XY ring of six spins with a mode that reaches one spin

With Pauli matrices X, Y, Z, and no cut-off on the quanta, whose energy is the unit,
H = h + a†a + gV(a + a†), g = 2,
h = 0.25(X₁X₂ + Y₁Y₂ + X₁X₆ + Y₁Y₆ + X₂X₃ + Y₂Y₃ + X₃X₄ + Y₃Y₄ + X₄X₅ + Y₄Y₅ + X₅X₆ + Y₅Y₆),
V = Z₃.
Enclose the lowest energy E.

Bounds, which may include a small safety margin, are rounded outwards (lower ones down, upper ones up). Gaps come from the printed numbers.

h has the lowest level −2.000. With |A|² = A†A, dropping |a + gV|² leaves h − 4V² ≥ −6.000, where
V² = 1.
The bound ignores the commutators
C = [h, V] = −0.5i(X₂Y₃ − Y₂X₃ − X₃Y₄ + Y₃X₄),
D = [V, C] = −X₂X₃ − Y₂Y₃ − X₃X₄ − Y₃Y₄,
C†C = 1 − 0.5(Z₂Z₃ − X₂X₄ − Y₂Y₄ + Z₃Z₄).

Eigenstates have ⟨[H, Va]⟩ = ⟨(C − V)a − gV²⟩ = 0. Adding cg times this and its adjoint turns the square into |a + g(1 − c)V − gcC|², and leaves h − g²[(1 + c²)V² − c(1 − c)D + c²C†C]. Its lowest level, a lower bound on E for any c, is at least −5.798 at c = 0.02, −5.705 at 0.03, −5.537 at 0.05, −5.748 at 0.1 and −6.288 at 0.15 (near the best of eleven values tried, 20 ms in all). For c = 0.05 the operator is
h − 4.01V² + 0.19D − 0.01C†C = −4.02 + 0.25(X₁X₂ + Y₁Y₂ + X₁X₆ + Y₁Y₆ + X₄X₅ + Y₄Y₅ + X₅X₆ + Y₅Y₆) + 0.06(X₂X₃ + Y₂Y₃ + X₃X₄ + Y₃Y₄) + 0.005(Z₂Z₃ − X₂X₄ − Y₂Y₄ + Z₃Z₄).

The adiabatic bound works with the coordinate q = (a + a†)/2 instead. The zero-point energy of an oscillator of frequency κ gives a†a ≥ (1 − κ²)q² − (1 − κ)/2, and what is left can be minimized at each q. The lowest level of h + 4qV is concave in q, so it lies above its chords, and its slope is at most 4 in size. At q = 0, ±0.4, …, ±2.4 it is at least −2.001, −3.09, −4.63, −6.209, −7.799, −9.392, −10.988. With κ = 0.05 the worst piece is −1.427 − 3.9825q + 0.9975q² − 0.475, at q ≈ 1.996, so E ≥ −5.878. A finer and wider grid gives −5.877 at κ = 0.05, and a coherent state at q = 2 gives E ≤ −5.391.

Ritz gives −3.161 with 1 quantum, −3.895 with 2, −4.779 with 4, −5.333 with 8 and −5.393992 with 16. From below, E ≥ x if every 64×64 pivot Fₙ = h + n − x − (n + 1)g²VFₙ₊₁⁻¹V is positive, where a completed square shows Fₙ ≥ n/2 for large n. With that and Ritz at 37 quanta, E is in [−5.3940031, −5.3940030] (0.2 s). Relative to the shift from h's level (≈ 3.39) the gaps are 18% (square), 4.2% (commutator) and 14% (adiabatic).

uncertified means | h | D | C†C
lowest level at c = 0 | −2.00 | 2.67 | 1.89
at c = 0.05 | −1.98 | 2.47 | 1.76
Ritz state, with ⟨a†a⟩ ≈ 4.0 | −1.42 | 0.22 | 1.69

As g varies, with the lower bounds on the left:
g | square | commutator (c) | adiabatic (κ) | E | coherent state
0.5 | −2.250 | −2.171 (0.25) | −2.208 (0.65) | [−2.117, −2.116] | −1.999
1 | −3.000 | −2.690 (0.25) | −2.904 (0.25) | [−2.579, −2.578] | −2.468
1.5 | −4.250 | −3.791 (0.1) | −4.135 (0.1) | [−3.677, −3.676] | −3.661
2 | −6.000 | −5.537 (0.05) | −5.877 (0.05) | [−5.395, −5.394] | −5.391
3 | −11.000 | −10.416 (0.03) | −10.876 (0.05) | [−10.378, −10.377] | −10.377
4 | −18.000 | −17.536 (0.02) | −17.873 (0) | [−17.373, −17.372] | −17.372